Moments of a positive wave function for a quadratic-plus-sextic potential in five dimensions

(a) A particle in five dimensions has H = −∇² + V with V = r⁶/4 − 6r² (ħ²/2m = 1). E₀ is its lowest energy with angular momentum ℓ = 3. Enclose E₀ by the method of Handy and Bessis, with no trial state.
(b) As in (a), with V = r⁶ − 6r².

Bounds are rounded outwards (lower ones down, upper ones up). Gaps and percentages come from the rounded numbers as printed.

(a) Writing ψ = r³Yf(r), with Y a spherical harmonic, makes f a radial function in 11 dimensions, with ∇²f = f″ + 10f′/r and weight r¹⁰.

The lowest eigenfunction f is positive, so μₙ = (r²ⁿ e^(−r⁴/8), f) are moments of a positive measure; set μ₀ = 1. Moving H onto the test function gives Eμₙ = (H(r²ⁿ e^(−r⁴/8)), f), which fixes each next moment.

Eμ₀ = μ₁/2 gives μ₁ = 2E. Now μ₁ ≥ 0, that is E ≥ 0.

Eμ₁ = 5μ₂/2 − 22μ₀ gives μ₂ = (4E² + 44)/5. By Cauchy–Schwarz, μ₀μ₂ − μ₁² ≥ 0, that is 11 − 4E² ≥ 0. Its real zeros are near −1.66 and 1.65831. It is negative for E ≥ 1.659, so E₀ < 1.659.

Eμ₂ = 9μ₃/2 − 52μ₁ gives μ₃ = (8E³ + 1128E)/45. By Cauchy–Schwarz, μ₁μ₃ − μ₂² ≥ 0, that is −4E⁴ + 507E² − 1089 ≥ 0. Its real zeros are near −11.2, −1.48, 1.47838 and 11.2. It is negative on [0, 1.478], so E₀ > 1.478.

So 1.478 ≤ E₀ ≤ 1.659, a gap of 1.4% of the height above the bottom of the well (12.9). Numerically (uncertified) E₀ ≈ 1.5669. On the same scale the lower bounds 0.000 and 1.478 miss it by 12% and 0.69%, and the upper by 0.71%.

(b) The lowest eigenfunction f is positive, so μₙ = (r²ⁿ e^(−r⁴/4), f) are moments of a positive measure; set μ₀ = 1. Moving H onto the test function gives Eμₙ = (H(r²ⁿ e^(−r⁴/4)), f), which fixes each next moment.

Eμ₀ = 7μ₁ gives μ₁ = E/7. Now μ₁ ≥ 0, that is E ≥ 0.

Eμ₁ = 11μ₂ − 22μ₀ gives μ₂ = (E² + 154)/77. By Cauchy–Schwarz, μ₀μ₂ − μ₁² ≥ 0, that is 539 − 2E² ≥ 0. Its real zeros are near −16.4 and 16.416. It is negative for E ≥ 16.5, so E₀ < 16.5.

Eμ₂ = 15μ₃ − 52μ₁ gives μ₃ = (E³ + 726E)/1155. By Cauchy–Schwarz, μ₁μ₃ − μ₂² ≥ 0, that is −2E⁴ + 1683E² − 177870 ≥ 0. Its real zeros are near −26.8, −11.1, 11.133 and 26.8. It is negative on [0, 11.1], so E₀ > 11.1.

So 11.1 ≤ E₀ ≤ 16.5, a gap of 27% of the height above the bottom of the well (20.1). Numerically (uncertified) E₀ ≈ 14.46. On the same scale the lower bounds 0.0 and 11.1 miss it by 72% and 17%, and the upper by 10%.